Random isotopes in a harmonic square bilayer: the zero-point energy

Atoms of mass 1 on the infinite square bilayer (one layer directly above the other) have one displacement x each. A site has 4 in-plane bonds and 1 interlayer bond. A bond costs ½K(x_i − x_j)², with K = 2 (in-plane) and 1 (interlayer). Independently, with probability 1/2, each atom has its mass multiplied by 1/4.
Bound the quantum ground-state energy per atom, e, with ħ = 1.

Bounds and ranges, including those in percent, are rounded outwards (lower ends down, upper ends up). Gaps and other percentages come from the printed bounds.

Let ξ = 1 or 4 be the factor on an atom's inverse mass, so that ξ_k = ⟨ξᵏ⟩ = 5/2, 17/2, 65/2, 257/2, 1025/2. With D the force-constant matrix in mass-weighted coordinates, e = ½ tr √D per atom. This is 1.4498 to 1.4499 if every ξ = 1, and 2.8996 to 2.8997 if every ξ = 4. It is jointly concave in the ξ's and, as a trace norm, jointly convex in their square roots. By Jensen's inequality, the uniform crystal with ξ = 5/2 gives e ≤ 2.293, and that with ξ = 9/4 = ⟨√ξ⟩² gives e ≥ 2.174. The latter is also the energy of two pure domains, up to rounding.

At most μ₀ = 1 mode per atom can have ω > 0. The moments μ_k = tr Dᵏ per atom are sums over closed walks on the atoms. Staying has the weight 9/m, and stepping along a bond −K/m. Using one atom j times brings a factor ξ_j:
μ₁ = 9ξ₁ = 45/2
μ₂ = 81ξ₂ + 17ξ₁² = 3179/4
μ₃ = 729ξ₃ + 459ξ₁ξ₂ = 133785/4
μ₄ = 6561ξ₄ + 5508ξ₁ξ₃ + 2819ξ₂² + 448ξ₁²ξ₂ + 160ξ₁⁴ = 6097345/4
μ₅ = 59049ξ₅ + 61965ξ₁ξ₄ + 64890ξ₂ξ₃ + 10080ξ₁²ξ₃ + 10080ξ₁ξ₂² + 7200ξ₁³ξ₂ = 291676725/4

Now 2e sums ω over the modes, and μ_k sums ω²ᵏ. By Hölder's inequality, e ≤ ½√(μ₀μ₁) ≤ 2.3718 and e ≥ ½√(μ₁³/μ₂) ≥ 1.8929. Polynomials that are nonnegative for ω ≥ 0 and have no odd power beyond ω, summed over the modes, do better:
(ω − 3)²(ω − 7)²(ω² + 20ω + 121) = ω⁶ − 137ω⁴ + 9223ω² − 42000ω + 53361 ≥ 0, so 84000e ≤ 53361μ₀ + 9223μ₁ − 137μ₂ + μ₃, or e ≤ 2.2077.
ω(ω − 4)²(ω − 7)²(149ω³ + 3278ω² + 25589ω + 74536) = 149ω⁸ − 20154ω⁶ + 987029ω⁴ − 25852400ω² + 58436224ω ≥ 0, so 116872448e ≥ 25852400μ₁ − 987029μ₂ + 20154μ₃ − 149μ₄, or e ≥ 2.0893.

Such polynomials with n double roots need the moments up to μ_2n, and the best roots are Gauss nodes. The moments are exact, from an expansion in the fluctuations of ξ with the listed number of terms.
n | μ_2n/μ_(2n−1) | terms | e ≥ | e ≤ | gap/upper bound | seconds from n − 1 to n
2 | 45.6 | 353 | 2.0898 | 2.2057 | 5.3% | 0.003
3 | 49.6 | 2421 | 2.1512 | 2.1885 | 1.7% | 0.008
4 | 52.1 | 15398 | 2.1659 | 2.1840 | 0.83% | 0.03
5 | 53.9 | 93954 | 2.1718 | 2.1819 | 0.46% | 0.2
6 | 55.2 | 562090 | 2.1752 | 2.1810 | 0.27% | 2
7 | 56.3 | 3301902 | 2.1767 | 2.1806 | 0.18% | 12
In all, 2.1767 ≤ e ≤ 2.1806.

The random mixture lies 0.08% to 0.28% above two pure domains, so zero-point motion strictly favours demixing. At other probabilities, with n = 6 or the domains for the lower bound:
probability | μ₁ | μ₂ | e ≥ | e ≤ | excess over domains
0.1 | 11.7 | 231.23 | 1.59478 (domains) | 1.59777 | at most 0.19%
0.25 | 15.75 | 436.8125 | 1.8122 (domains) | 1.8174 | at most 0.29%
0.75 | 29.25 | 1171.8125 | 2.5372 | 2.5422 | at most 0.20%
0.9 | 33.3 | 1407.23 | 2.75462 (domains) | 2.75748 | at most 0.11%